At which order in the interaction does each density-matrix bound fail? Sulfur tetrafluoride (SF₄), (6e, 6o)

The model geometry is C2v, with these bond lengths in Å: S–F1, S–F3 1.69; S–F2, S–F4 1.62. Angles: F1–S–F2 89°, F2–S–F4 100°. H is the Coulomb Hamiltonian of 6 electrons in the 6 active orbitals of a ¹A₁ CASSCF/cc-pVDZ solution, with 23 inner orbitals (10 a₁, 2 a₂, 5 b₁, 6 b₂) kept full. The orbitals listed are the canonical Hartree–Fock orbitals of this H. This finite model is defined by its integrals in double precision, and its lower bounds say nothing about the continuum.

Orbitals (C2v labels; main atomic weights):
1 (a₁): σ(S–F2, S–F4); F2/F4 2p 68%, S 3p 22%
2 (b₁): σ(S–F2, S–F4); F2/F4 2p 76%, S 3p 19%
3 (a₁): σ*(S–F1, S–F3); F1/F3 2p 69%, S 3p 17%
4 (a₁): σ*(S–F2, S–F4); S 3p 36%, F2/F4 2p 28%, non-valence 11%
5 (b₂): σ*(S–F1, S–F3); S 3p 59%, F1/F3 2p 26%
6 (b₁): σ*(S–F2, S–F4); S 3p 51%, F2/F4 2p 21%, non-valence 22%

The determinant Φ with occupations |222000⟩ lies at −795.1471 hartree. E is H's lowest singlet eigenvalue, in millihartree (mEh) from there, and −E will be called the correlation energy. Now let F be Φ's Fock operator and H(λ) = F + λ(H − F), with integrals again in double precision. E(λ) is its lowest singlet eigenvalue minus ⟨Φ|H(λ)|Φ⟩. How do the lower bounds on E(λ)/λ² depend on λ?

Energy bounds are rounded outwards (lower ones down, upper ones up). The gaps and percentages that follow come from the printed numbers, and are rounded up where marked ≤.

⟨H⟩ is linear in the one- and two-electron density matrices (the moments), so its minimum under conditions that every state obeys is a lower bound, here certified in interval arithmetic. The minimizing moments are called the optimum. With annihilators a, occupations n = a†a and their total N, ⟨B†B⟩ ≥ 0 for any linear combination B of monomials aa (D), a†a† (Q) or a†a (G). For aaa (T1) or a†aa (T2), the three-electron terms cancel in ⟨B†B + BB†⟩ ≥ 0. The moments are spin-invariant, and obey the sum rules ⟨X(N − 6)⟩ = ⟨XS_z⟩ = 0 for X = 1 or a†a.

The orbital energies are −896, −866, −585, 338, 359, 477 mEh. As λ → 0, E/λ² tends to the MP2 energy. In it, moving electrons i,j → a,b gives −c(x² + y² − xy)/Δ, with the repulsion integrals x = (i,a|j,b) and y = (i,b|j,a), the rise Δ in orbital energies, and c = 1, 2 or 4 orderings of the indices. The largest terms are:
1,2 → 4,6: (1,4|2,6) = 110 and (1,6|2,4) = 97, so −4×(110² + 97² − 110×97)/2577 = −16.8
3,3 → 5,5: (3,5|3,5) = 132, so −132²/1888 = −9.2
1,1 → 4,4: (1,4|1,4) = 126, so −126²/2468 = −6.4
2,2 → 4,4: (2,4|2,4) = 113, so −113²/2408 = −5.3
2,2 → 6,6: (2,6|2,6) = 116, so −116²/2686 = −5.0
1,1 → 6,6: (1,6|1,6) = 86, so −86²/2746 = −2.7
1,3 → 5,5: (1,5|3,5) = 24, so −2×24²/2199 = −0.5
From unrounded integrals, all terms add up to −46.41 (uncertified).

Bounds on E/λ², from above by the numerically exact full-CI state Ψ, with each gap as a share of that correlation energy. Pauli caps each spin orbital at one electron, and – was not solved.
λ | weight of Φ | upper | D+Pauli | DQ | DG | DQG | DQG+T1 | DQG+T1+T2
1/32 | 0.99998 | −46.9083 | −35291 (75134%) | −105.0 (124%) | −47.508 (1.3%) | −47.295 (0.82%) | −46.9456 (0.080%) | –
1/16 | 0.99992 | −47.4191 | −17726 (37282%) | −105.2 (122%) | −48.025 (1.3%) | −47.808 (0.82%) | −47.4557 (0.077%) | –
1/8 | 0.9997 | −48.4740 | −8946 (18355%) | −105.5 (118%) | −49.096 (1.3%) | −48.870 (0.82%) | −48.5093 (0.073%) | −48.4741 (≤ 0.00021%)
1/4 | 0.9985 | −50.7267 | −4559 (8887%) | −106.2 (109%) | −51.390 (1.3%) | −51.138 (0.81%) | −50.7601 (0.066%) | −50.7268 (≤ 0.00020%)
1/2 | 0.9930 | −55.8949 | −2374 (4147%) | −107.8 (93%) | −56.663 (1.4%) | −56.353 (0.82%) | −55.9295 (0.062%) | −55.8953 (0.00072%)
1 | 0.957 | −69.8558 | −1306 (1770%) | −111.7 (60%) | −70.982 (1.6%) | −70.511 (0.94%) | −69.9547 (0.14%) | −69.8591 (0.0047%)
2 | 0.590 | −123.9678 | −907 (632%) | −285.6 (130%) | −130.45 (5.2%) | −126.97 (2.4%) | −125.349 (1.1%) | −124.0676 (0.081%)
−1/2 | 0.9964 | −39.6292 | −2670 (6637%) | −105.7 (167%) | −40.333 (1.8%) | −40.068 (1.1%) | −39.6819 (0.13%) | −39.6295 (0.00076%)
−1 | 0.989 | −34.5710 | −1496 (4227%) | −118.3 (242%) | −35.350 (2.3%) | −35.046 (1.4%) | −34.6407 (0.20%) | −34.5717 (0.0020%)
seconds at λ = 1 | – | – | 0.03 | 0.04 | 0.06 | 0.08 | 0.1 | 0.4

If a gap in E goes as λᵖ, then doubling λ multiplies the gap in E/λ² by 2ᵖ⁻².
conditions | λ | p
D+Pauli | 1/32 to 1/16 | 2 + log₂(17678.5809/35244.0917) = 1.0
DQ | 1/32 to 1/16 | 2 + log₂(57.7809/58.0917) = 2.0
DG | 1/32 to 1/16 | 2 + log₂(0.6059/0.5997) = 2.0
DQG | 1/32 to 1/16 | 2 + log₂(0.3889/0.3867) = 2.0
DQG+T1 | 1/32 to 1/16 | 2 + log₂(0.0366/0.0373) = 2.0
To judge by these couplings: D+Pauli fails already at first order; DQ, DG, DQG and DQG+T1 get the second-order (MP2) term wrong; DQG+T1+T2 is too tight to measure.

An eigenvalue is the least value of a condition's mean square over B with coefficients of norm 1. These are uncertified, like the moments below (– if above −10⁻⁵).
λ | 1/8 | 1/4 | 1/2 | 1 | 2 | −1/2 | −1
G at the DQ optimum | −0.0028 | −0.011 | −0.046 | −0.18 | −1.1 | −0.030 | −0.11
T1 at the DQG optimum | −0.00002 | −0.00007 | −0.00027 | −0.0016 | −0.033 | −0.00069 | −0.0022
T2 at the DQG optimum | −0.00005 | −0.00018 | −0.00049 | −0.0022 | −0.046 | −0.0020 | −0.0062

At λ = 1/4, the DQ optimum violates G, for example on orbitals 3, 5 [σ*(S–F1, S–F3)]. Take B₁ = a†₅↑a₃↓ and B₂ = a†₃↑a₅↓.
rounded mean of | Ψ | DQ
B₁†B₁ = n₃↓(1−n₅↑) = n₃↓ − n₃↓n₅↑ | 0.9996 | 0.9981
B₂†B₂ = (1−n₃↑)n₅↓ = n₅↓ − n₃↑n₅↓ | 0.0004 | 0.0000
B₁†B₂ = a†₃↓a₅↑a†₃↑a₅↓ = −a†₃↑a†₃↓a₅↓a₅↑ | 0.0190 | 0.0431
In the last column B₂ has a mean square of about zero, which by Cauchy–Schwarz leaves no room for such a cross term. For B = B₁ − 15B₂, ⟨B†B⟩ = 0.9981 + 225×0.0000 − 30×0.0431 = −0.2949, against 0.5196 in Ψ.

At λ = 1/4, the DQG optimum violates T1, for example on orbitals 1 [σ(S–F2, S–F4)] and 3, 5 [σ*(S–F1, S–F3)]. Take B₁ = a₅↑a₁↓a₁↑ and B₂ = a₅↑a₃↓a₃↑ (braces are anticommutators).
rounded mean of | Ψ | DQG
{B₁†, B₁} = n₁↑n₁↓n₅↑ + (1−n₁↑)(1−n₁↓)(1−n₅↑) = 1 − n₁↑ − n₁↓ − n₅↑ + n₁↑n₁↓ + n₁↑n₅↑ + n₁↓n₅↑ | 0.000629 | 0.000366
{B₂†, B₂} = n₃↑n₃↓n₅↑ + (1−n₃↑)(1−n₃↓)(1−n₅↑) | 0.000005 | −0.000003
{B₁†, B₂} = [n₅↑ + (1−n₅↑)]a†₁↑a†₁↓a₃↓a₃↑ = a†₁↑a†₁↓a₃↓a₃↑ | 0.000052 | 0.000102
The last column's −0.000003 for B₂ is already impossible, and the cross term makes it worse. For B = B₁ − 3B₂, ⟨B†B + BB†⟩ = 0.000366 − 9×0.000003 − 6×0.000102 = −0.000273, against 0.000362 in Ψ.

At λ = 1/4, the DQG optimum violates T2, for example on orbitals 1, 2 [σ(S–F2, S–F4)] and 5 [σ*(S–F1, S–F3)]. Take B₁ = a†₁↓a₅↓a₂↑ and B₂ = a†₂↓a₅↓a₁↑.
rounded mean of | Ψ | DQG
{B₁†, B₁} = (1−n₁↓)n₂↑n₅↓ + n₁↓(1−n₂↑)(1−n₅↓) = n₁↓ − n₁↓n₂↑ − n₁↓n₅↓ + n₂↑n₅↓ | 0.00032 | 0.00046
{B₂†, B₂} = n₁↑(1−n₂↓)n₅↓ + (1−n₁↑)n₂↓(1−n₅↓) | 0.00027 | 0.00014
{B₁†, B₂} = −[n₅↓ + (1−n₅↓)]a†₂↑a†₂↓a₁↓a₁↑ = −a†₂↑a†₂↓a₁↓a₁↑ | −0.00028 | −0.00030
In the last column the cross term's size exceeds the Cauchy–Schwarz limit √(0.00046×0.00014) = 0.00025. For B = B₁ + 2B₂, ⟨B†B + BB†⟩ = 0.00046 + 4×0.00014 − 4×0.00030 = −0.00018, against 0.00028 in Ψ.

At λ = 2, the DQ optimum violates G, for example on orbitals 1, 2 [σ(S–F2, S–F4)] and 4, 6 [σ*(S–F2, S–F4)]. Take B₁ = a†₁↑a₄↑ and B₂ = a†₂↓a₆↓.
rounded mean of | Ψ | DQ
B₁†B₁ = (1−n₁↑)n₄↑ = n₄↑ − n₁↑n₄↑ | 0.123 | 0.084
B₂†B₂ = (1−n₂↓)n₆↓ = n₆↓ − n₂↓n₆↓ | 0.103 | 0.026
B₁†B₂ = a†₄↑a₁↑a†₂↓a₆↓ = −a†₂↓a†₄↑a₆↓a₁↑ | −0.010 | −0.782
In the last column the cross term's size exceeds the Cauchy–Schwarz limit √(0.084×0.026) = 0.047. For B = B₁ + B₂, ⟨B†B⟩ = 0.084 + 0.026 − 2×0.782 = −1.454, against 0.206 in Ψ.

At λ = −1, the DG optimum violates Q, for example on orbitals 2 [σ(S–F2, S–F4)], 3, 5 [σ*(S–F1, S–F3)] and 6 [σ*(S–F2, S–F4)]. Take B₁ = a†₅↑a†₅↓, B₂ = a†₃↑a†₃↓ and B₃ = a†₂↑a†₆↓.
rounded mean of | Ψ | DG
B₁†B₁ = (1−n₅↑)(1−n₅↓) = 1 − n₅↑ − n₅↓ + n₅↑n₅↓ | 0.9971 | 0.9969
B₂†B₂ = (1−n₃↑)(1−n₃↓) = 1 − n₃↑ − n₃↓ + n₃↑n₃↓ | 0.0028 | 0.0030
B₃†B₃ = (1−n₂↑)(1−n₆↓) = 1 − n₂↑ − n₆↓ + n₂↑n₆↓ | 0.0022 | 0.0016
B₁†B₂ = a₅↓a₅↑a†₃↑a†₃↓ = a†₃↑a†₃↓a₅↓a₅↑ | 0.0523 | 0.0533
B₁†B₃ = a₅↓a₅↑a†₂↑a†₆↓ = a†₂↑a†₆↓a₅↓a₅↑ | 0.0000 | −0.0001
B₂†B₃ = a₃↓a₃↑a†₂↑a†₆↓ = a†₂↑a†₆↓a₃↓a₃↑ | 0.0000 | −0.0018
For B = B₁ − 13B₂ − 9B₃, the last column gives ⟨B†B⟩ = 0.9969 + 169×0.0030 + 81×0.0016 − 26×0.0533 + 18×0.0001 − 234×0.0018 = −0.1717, against 0.2887 in Ψ.

The DQ gap is 37 times the DG gap with repulsion (λ = 1), and 107 times it with attraction (λ = −1).